Stark shift of 2-methylpyrrole at 40 kV/cm

Treat 2-methylpyrrole (SMILES Cc1ccc[nH]1) as a rigid rotor with principal axes a, b and c, ignoring nuclear spin. Its calculated dipole (B3LYP/def2-SVPD) is 1.04 D along the a axis and 1.66 D along the b axis. With no angular momentum about the field, a state is a function of the field's direction n = (x, y, z) in the frame (a, b, c). In GHz, with its rounded rotational constants, a coupling of 0.5034 per D·kV/cm and L = −i n×∇ on the unit sphere,

H = 8.54 L_x² + 3.42 L_y² + 2.48 L_z² − 20.9x − 33.4y.

Bound its lowest eigenvalue E, and how well 40 kV/cm orients the dipole. All claims are about this model, not about experiment.

Bounds, including derived ones and any figure marked "at least", are rounded outwards (lower ones down, upper ones up), and the field term's minimum is rounded down. Gaps and percentages come from the printed bounds.

The field term alone gives E ≥ −39.4002. To use the kinetic energy, take Barta's bound E ≥ min Hψ/ψ with ψ = exp(k·n). The linear part of this local energy is (5.9k_x − 20.9)x + (11.02k_y − 33.4)y, when k_z = 0, and the rest is −8.54(n×k)_x² − 3.42(n×k)_y² − 2.48(n×k)_z². Cancelling the linear part, with k ≈ (3.54, 3.03, 0), proves E ≥ −121.4, worse than before. The better choice k = (1, 1.2, 0) has

Hψ/ψ ≈ −15x − 20.176y − 3.571x² + 5.952xy − 2.48y² − 15.718z².

Add 15.72(x² + y² + z² − 1), which is zero, and complete the squares:

12.15(x + 0.245y − 0.6173)² + 12.51(y − 0.6595)² + 0.0024z² − 25.791.

Done in exact fractions, this gives E ≥ −25.80.

From above, k = (1.3, 1.6, 0) has |⟨n⟩| = coth 2|k| − 1/(2|k|) = 0.757989, with |k| = 2.06155, and energy (0.757989/2.06155)(2.95·1.3² + 5.51·1.6² − 20.9·1.3 − 33.4·1.6). Hence E ≤ −22.61.

For a convergent ladder, keep the spherical harmonics up to J, and within the rest replace the field term by its minimum, about −39.4002. That lowers H and leaves only shell J + 1 coupled; higher shells lie above 2.48(J + 2)(J + 3) − 39.4002. At J = 0 the coupled levels solve E = −20.9²/[3(−33.50 − E)] − 33.4²/[3(−28.38 − E)], the rest of shell 1 lies at −27.44, and the bound is the least of all these.

J | lower | Ritz (upper) | gap/|E| | time
0 | −43 | 0 | 188% | 6 ms
1 | −32 | −18 | 61% | 5 ms
2 | −23.9 | −22.3 | 7.0% | 5 ms
3 | −22.877 | −22.808 | 0.30% | 6 ms
4 | −22.8458 | −22.8436 | 0.0096% | 7 ms
5 | −22.845044 | −22.845001 | 0.00019% | 8 ms
6 | −22.845033 | −22.845032 | 4.4×10⁻⁶% | 10 ms

So the exponentials miss E by 13% from below and 1.0% from above, and the ladder passes them at J = 2 and J = 3. Second-order perturbation theory, −(20.9²/5.9 + 33.4²/11.02)/3 = −58.4, is too low by at least 35. Harmonic libration about the field, with quanta 13.98 and 23.65, gives half their sum less 39.4002, or −20.59, too high by at least 2.2. Taken alone, the dipole along a gives [−11.340, −11.339] and the dipole along b gives [−17.333, −17.332]; their sum is too low by at least 5.8.

E is concave in the field, and its slope against the relative field is −√(20.9² + 33.4²)⟨cos⟩, for the angle between dipole and field. At 39.6 and 40.4 kV/cm it is at least −22.54652 and −23.14404, against at most −22.84503 midway. So (−22.54652 + 22.84503)/0.01 ≤ √(20.9² + 33.4²)⟨cos⟩ ≤ (−22.84503 + 23.14404)/0.01, and for 2-methylpyrrole ⟨cos⟩ lies in [0.7576, 0.7590]. The last Ritz state has ⟨n⟩ = (0.479, 0.595, 0), uncertified, for a dipole along (0.53, 0.848, 0). The next eigenvalue of this H, 5.9 above E without a field, lies in [−8.095058, −8.095042] by the last row's matrices, which is 14.7499 to 14.7500 above it.

Gaps and ratios use the printed bounds unless stated. Intermediate decimals and uncertified values are each rounded from full precision, but the libration estimate uses the printed ones. The comparisons with E use the table's best bounds, which are tighter than the worked exponentials'.